Classical Heisenberg spins on the two-sublattice bcc lattice, with J₁, J₂, J₂′, J₃ and J₃′

The infinite two-sublattice bcc lattice consists of the integer points (x, y, z) with all three coordinates even (type A) or all odd (type B), with metric R² = x² + y² + z². Each site has a classical unit vector S in three dimensions, and H = Σ J Sᵢ·Sⱼ, counting each pair once, with couplings labelled by symmetry class.

class | R² | example | pairs per site
1 | 3 | (0,0,0) to (1,1,1), A–B | 4
2 | 4 | (0,0,0) to (2,0,0), A–A | 3/2
2′ | 4 | (−1,1,1) to (1,1,1), B–B | 3/2
3 | 8 | (0,0,0) to (2,2,0), A–A | 3
3′ | 8 | (−1,−1,1) to (1,1,1), B–B | 3

Bound the ground-state energy per site, E₀, for (J₁, J₂, J₂′, J₃, J₃′) = (−6, 3, 5, 2, 3), (4, 1, −3, 3, 3), (−12, 2, −5, 5, 4) and (−4, 3, −1, −1, −2).

Decimal bounds are rounded outwards (lower ones down, upper ones up). Gaps come from the printed bounds.

The Luttinger–Tisza method relaxes |S| = 1 on every site to ⟨|S|²⟩ = 1 on average. The energy is then a quadratic form in Fourier modes, so E₀ ≥ min λ(k), where λ is the lowest eigenvalue of Λ = ½ Σ J e^(ik·r), summed over the separations r from one sublattice to another. Here k·r = ux + vy + wz, and the sublattices are those of (0,0,0) and (1,1,1). The nonzero upper entries are
Λ₁₁ = J₂(cos 2u + cos 2v + cos 2w) + 2J₃(cos 2u cos 2v + cos 2u cos 2w + cos 2v cos 2w)
Λ₁₂ = 4J₁ cos u cos v cos w
Λ₂₂ = J₂′(cos 2u + cos 2v + cos 2w) + 2J₃′(cos 2u cos 2v + cos 2u cos 2w + cos 2v cos 2w)

Symmetric points of the zone, with some exact eigenvalues, are:
k₁ = (0°, 0°, 0°)
k₂ = (90°, 0°, 0°): J₂′ − 2J₃′, J₂ − 2J₃
k₃ = (90°, 90°, 0°): −J₂′ − 2J₃′, −J₂ − 2J₃
k₄ = (90°, 90°, 90°): 6J₃ − 3J₂, 6J₃′ − 3J₂′

For (−6, 3, 5, 2, 3), in terms of each class's mean C = ⟨Sᵢ·Sⱼ⟩, the energy per site is E = −24C₁ + (9/2)C₂ + (15/2)C₂′ + 6C₃ + 9C₃′ ≥ −51. A squared sum of the spins a, b, c, … of a cluster is never negative, and averaging it over the cluster's symmetry images constrains these means. Brackets give the classes of its pairs. Elaborate squares can do better than simple ones, but are listed only where they match the best bound from λ.
On the octahedron a (1,−1,−1), b (1,1,−1), c (0,0,0), d (2,0,0), e (1,−1,1), f (1,1,1) [ac, ad, bc, bd, ce, cf, de, df in class 1; cd in 2; ab, ae, bf, ef in 2′; af, be in 3′], ⟨|a + b − c − d + e + f|²⟩ = 6 − 16C₁ + 2C₂ + 8C₂′ + 4C₃′, so L₁ = 3 − 8C₁ + C₂ + 4C₂′ + 2C₃′ ≥ 0.
On the octahedron a (1,1,−1), b (0,0,0), c (2,0,0), d (0,2,0), e (2,2,0), f (1,1,1) [ab, ac, ad, ae, bf, cf, df, ef in 1; bc, bd, ce, de in 2; af in 2′; be, cd in 3], ⟨|b + c + d + e − a − f|²⟩ = 6 − 16C₁ + 8C₂ + 2C₂′ + 4C₃, so L₂ = 3 − 8C₁ + 4C₂ + C₂′ + 2C₃ ≥ 0.
On the regular tetrahedron a (0,0,0), b (2,2,0), c (2,0,2), d (0,2,2) [all pairs in class 3], ⟨|a + b + c + d|²⟩ = 4 + 12C₃, so L₃ = 1 + 3C₃ ≥ 0.
On the centred tetrahedron a (0,0,0), b (2,2,0), c (1,1,1), d (2,0,2), e (0,2,2) [ac, bc, cd, ce in 1; ab, ad, ae, bd, be, de in 3], L₄ = ⟨|a + b − c + d + e|²⟩ = 5 − 8C₁ + 12C₃ ≥ 0.
On the centred tetrahedron a (−1,−1,−1), b (1,1,−1), c (0,0,0), d (1,−1,1), e (−1,1,1) [ac, bc, cd, ce in 1; ab, ad, ae, bd, be, de in 3′], L₅ = ⟨|a + b − c + d + e|²⟩ = 5 − 8C₁ + 12C₃′ ≥ 0. So E + 56/5 = (17/10)L₁ + (7/10)L₂ + L₃ + (2/15)L₄ + (7/15)L₅ ≥ 0.
In floating point, λ = 2.2614, −1, −11, 3 at the symmetric points. The least found is −11, at k₃. A grid of N steps along each reciprocal period misses at most B(2π/N)²/8, where B sums bounds on Λ's second derivatives in those phases. With B = 69, the grids N = 8, 64, 8192 (refined only where needed, in interval arithmetic) each have the least λ = −11, and so prove E₀ ≥ −16.4, −11.084, −11.0001, in 0.4 s. The eigenvector at (90°, 90°, 0°) would need |S|² = (0, 2) on the sublattices.
Lyons and Kaplan fix ⟨|S|²⟩ on each type of site, so a shift of Λ’s diagonal that sums to zero costs unit spins nothing. Adding −6/5 on A and 6/5 on B lifts the least λ to −9.8031, at k = (63.1°, 63.1°, 0°). With B = 69, the grid N = 8192 has the least λ = −9.80309, and so proves E₀ ≥ −9.8031, in 1 s.
Coplanar spins at azimuth k·r + φ on the site at r (one φ for each sublattice), with k = (0°, 63.4°, 63.4°), φ = (0°, 0°), all at polar angle 90° (as whenever none is given), have C = (0.200488, −0.066016, −0.066016, −0.279739, −0.279739) and E ≤ −9.7999. So −9.8031 ≤ E₀ ≤ −9.7999. Relative to the size of the upper bound, the gaps were 420% (bonds), 14% (squares), 12% (Luttinger–Tisza) and 0.033% (Lyons–Kaplan).

For (4, 1, −3, 3, 3), E = 16C₁ + (3/2)C₂ − (9/2)C₂′ + 9C₃ + 9C₃′ ≥ −40.
On the sites of L₅, ⟨|a + b + 2c + d + e|²⟩ = 8 + 16C₁ + 12C₃′, so L₆ = 2 + 4C₁ + 3C₃′ ≥ 0.
On the sites of L₂, ⟨|a + b + c + d + e + f|²⟩ = 6 + 16C₁ + 8C₂ + 2C₂′ + 4C₃, so L₇ = 3 + 8C₁ + 4C₂ + C₂′ + 2C₃ ≥ 0.
On the square a (−1,−1,1), b (1,−1,1), c (−1,1,1), d (1,1,1) [ab, ac, bd, cd in 2′; ad, bc in 3′], ⟨|b + c − a − d|²⟩ = 4 − 8C₂′ + 4C₃′, so L₈ = 1 − 2C₂′ + C₃′ ≥ 0.
On the sites of L₄, L₉ = ⟨|a + b + c + d + e|²⟩ = 5 + 8C₁ + 12C₃ ≥ 0.
On the sites of L₅, L₁₀ = ⟨|a + b + c + d + e|²⟩ = 5 + 8C₁ + 12C₃′ ≥ 0. So E + 349/32 = (25/16)L₆ + (3/8)L₇ + (39/16)L₈ + (11/16)L₉ + (5/32)L₁₀ ≥ 0.
Here λ = −2.0880, −9, −7, 15 at the symmetric points. The least found is −10.4353, at k = (68.9°, 0°, 0°). With B = 57, the grids N = 8, 64, 8192 have the least λ = −10.4247, −10.4257, −10.4353, and so prove E₀ ≥ −14.9, −10.495, −10.4354, in 0.9 s. The eigenvector there would need |S|² = (0.60, 1.40) on the sublattices.
Adding −43/17 on A and 43/17 on B lifts the least λ to −109/11, at k = (68.7°, 0°, 0°). With B = 57, the grid N = 8192 has the least λ = −9.90909, and so proves E₀ ≥ −9.9091, in 1 s.
Coplanar spins with k = (68.7°, 0°, 0°), φ = (0°, 180°) have C = (−0.363251, 0.421301, 0.421301, −0.157398, −0.157398) and E ≤ −9.9090. So −9.9091 ≤ E₀ ≤ −9.9090. The gaps were 304% (bonds), 10% (squares), 5.3% (Luttinger–Tisza) and 0.0010% (Lyons–Kaplan, all from the grid and rounding).

For (−12, 2, −5, 5, 4), E = −48C₁ + 3C₂ − (15/2)C₂′ + 15C₃ + 12C₃′ ≥ −171/2.
On the tetrahedron a (2,0,0), b (0,2,0), c (1,1,1), d (0,0,2) [ac, bc, cd in 1; ab, ad, bd in 3], L₁₁ = ⟨|a + b − 2c + d|²⟩ = 7 − 12C₁ + 6C₃ ≥ 0.
On the rhombus a (1,−1,−1), b (0,0,0), c (2,0,0), d (1,1,1) [ab, ac, bd, cd in 1; bc in 2; ad in 3′], ⟨|b + c − a − d|²⟩ = 4 − 8C₁ + 2C₂ + 2C₃′, so L₁₂ = 2 − 4C₁ + C₂ + C₃′ ≥ 0.
On the sites of L₄, ⟨|a + b − 2c + d + e|²⟩ = 8 − 16C₁ + 12C₃, so L₁₃ = 2 − 4C₁ + 3C₃ ≥ 0.
On the sites of L₅, ⟨|a + b − 2c + d + e|²⟩ = 8 − 16C₁ + 12C₃′, so L₁₄ = 2 − 4C₁ + 3C₃′ ≥ 0. So E + 30 = (15/4)L₈ + (9/4)L₁₁ + 3L₁₂ + (1/2)L₁₃ + (7/4)L₁₄ ≥ 0.
Here λ = −27.3623, −13, −12, 24 at the symmetric points. The least found is −28.9797, at k = (39.9°, 0°, 0°). With B = 102, the grids N = 8, 64, 8192 have the least λ = −28.8712, −28.9787, −28.9797, and so prove E₀ ≥ −36.8, −29.11, −28.9798, in 2 s. The eigenvector there would need |S|² = (0.76, 1.24) on the sublattices.
Adding −183/22 on A and 183/22 on B lifts the least λ to −27.9545, at k = (43.3°, 0°, 0°). With B = 102, the grid N = 8192 has the least λ = −27.9545, and so proves E₀ ≥ −27.9546, in 3 s.
Coplanar spins with k = (43.3°, 0°, 0°), φ = (0°, 0°) have C = (0.727773, 0.686435, 0.686435, 0.372871, 0.372871) and E ≤ −27.9545. So −27.9546 ≤ E₀ ≤ −27.9545. The gaps were 206% (bonds), 7.3% (squares), 3.7% (Luttinger–Tisza) and 0.00036% (Lyons–Kaplan, all from the grid and rounding).

For (−4, 3, −1, −1, −2), E = −16C₁ + (9/2)C₂ − (3/2)C₂′ − 3C₃ − 6C₃′ ≥ −31. Better, E + 45/2 = (1/4)L₂ + (7/2)L₁₂ + (7/4)(1 − C₂′) + (7/2)(1 − C₃) + (19/2)(1 − C₃′) ≥ 0.
Here λ = −24.3576, 3, −1, −15 at the symmetric points. The least found is −24.3576, at k₁. That is weaker than the bound so far. The eigenvector at (0°, 0°, 0°) would need |S|² = (0.51, 1.49) on the sublattices.
Adding −64/9 on A and 64/9 on B lifts the least λ to −199/9, at k₁ and k₄. With B = 39, the grid N = 8192 has the least λ = −199/9, and so proves E₀ ≥ −22.1112, in 0.1 s.
Collinear spins with k = (0°, 0°, 0°), φ = (0°, 0°) have C = (1, 1, 1, 1, 1) and E = −22. Coplanar spins with k = (90°, 90°, −90°), φ = (0°, 0°) and polar angles (27.3°, 0°) have C = (0.88862, 0.57928, 1, 1, 1) and E ≤ −22.1111. So −22.1112 ≤ E₀ ≤ −22.1111. The gaps were 40% (bonds), 1.8% (squares) and 0.00045% (Lyons–Kaplan, all from the grid and rounding).